Bazley's bounds for two electrons on a sphere

Two electrons on the surface of a sphere in ℝ³ have H = −½(∇₁² + ∇₂²) + V, with V = 0.8/r along the chord r, for unit radius. For a radius of 0.8 bohr the energy is E/0.64 hartree. E is the second level of symmetry ¹P°, whose states are functions of r times z₁ + z₂.

Bounds are rounded outwards (lower ones down, upper ones up). Gaps and other percentages come from the printed numbers.

Write the state as f(r) times the free state with orbital momenta 0 and 1. On f, H = 1 + K + V, and means ⟨…⟩ have the weight r(4 − r²) on [0, 2]. Here Krᵏ = ¼k(k + 4) rᵏ − k² rᵏ⁻², so Kr² = −4 + 3r² and Kr⁴ = −16r² + 8r⁴. ⟨Krᵏ⟩ = 0 and ⟨r⟩ = 16/15 give ⟨r⁻¹⟩ = 4/3, ⟨r²⟩ = 4/3, ⟨r³⟩ = 64/35, ⟨r⁴⟩ = 8/3, ⟨r⁵⟩ = 256/63, ⟨r⁶⟩ = 32/5, ⟨r⁷⟩ = 1024/99, ⟨r⁸⟩ = 256/15 and ⟨r⁹⟩ = 4096/143.

K has eigenfunctions f₀ = 1, f₁ = 1 − (3/4)r² and f₂ = 1 − 2r² + (5/8)r⁴, at 0, 3 and 8, and ⟨f₁²⟩ = ⟨1 − (3/2)r² + (9/16)r⁴⟩ = 1 − 2 + 3/2 = 1/2 and ⟨f₂²⟩ = ⟨1 − 4r² + (21/4)r⁴ − (5/2)r⁶ + (25/64)r⁸⟩ = 1 − 16/3 + 14 − 16 + 20/3 = 1/3. If P projects on the first n, Schwarz's inequality gives Bazley's V ≥ P(PV⁻¹P)⁻¹P. K plus this smaller operator is an n × n matrix with all other levels untouched, so its levels are lower bounds. V⁻¹ = r/0.8 needs
⟨f₀|r|f₀⟩ = ⟨r⟩ = 16/15
⟨f₀|r|f₁⟩ = ⟨r − (3/4)r³⟩ = 16/15 − 48/35 = −32/105
⟨f₁|r|f₁⟩ = ⟨r − (3/2)r³ + (9/16)r⁵⟩ = 16/15 − 96/35 + 16/7 = 64/105
⟨f₀|r|f₂⟩ = ⟨r − 2r³ + (5/8)r⁵⟩ = 16/15 − 128/35 + 160/63 = −16/315
⟨f₁|r|f₂⟩ = ⟨r − (11/4)r³ + (17/8)r⁵ − (15/32)r⁷⟩ = 16/15 − 176/35 + 544/63 − 160/33 = −608/3465
⟨f₂|r|f₂⟩ = ⟨r − 4r³ + (21/4)r⁵ − (5/2)r⁷ + (25/64)r⁹⟩ = 16/15 − 256/35 + 64/3 − 2560/99 + 1600/143 = 18736/45045.
Normalized, V⁻¹ ≈ [[1.333, −0.5387, −0.1100], [−0.5387, 1.524, −0.5373], [−0.1100, −0.5373, 1.560]], which is inverted before rounding.
For n = 2, inverting and adding K gives [[0.8750, 0.3094], [0.3094, 3.7656]], with second eigenvalue 2.3203 + √(1.4453² + 0.3094²) ≈ 3.798 < 8, so E − 1 ≥ 3.798.
For n = 3, inverting and adding K gives [[0.928, 0.400, 0.203], [0.400, 3.919, 0.345], [0.203, 0.345, 8.774]], with second eigenvalue 3.944 < 15, so E − 1 ≥ 3.943.

From above, ⟨1/r − (3/4)r⟩ = 4/3 − 4/5 = 8/15 and ⟨1/r − (3/2)r + (9/16)r³⟩ = 4/3 − 8/5 + 36/35 = 16/21 give the Ritz matrix [[1.0667, 0.6034], [0.6034, 4.2190]], with second eigenvalue 2.64285 + √(1.57615² + 0.6034²) ≈ 4.331. Here are the bounds on E − 1, with gaps relative to V's shift of this level, about 1.15.
n | lower | upper | gap
2 | 3.798 | 4.331 | 46%
3 | 3.943 | 4.200 | 22%
4 | 4.003 | 4.178 | 15%
8 | 4.083 | 4.160 | 6.7%
16 | 4.120 | 4.156 | 3.1%
32 | 4.137 | 4.155 | 1.6%
The last step divides the gap by 3.1/1.6 ≈ 1.9 ≈ 2^0.9, and 98% of the rest is the lower bound's, measured from the middle of the final enclosure. Even functions miss the cusp f′(0)/f(0) = 4/5. Inner projections and Rayleigh–Ritz on 8 powers of r, odd ones included (30 ms), give 4.15460023644 ≤ E − 1 ≤ 4.15460023659. Altogether 5.15460023644 ≤ E ≤ 5.15460023659.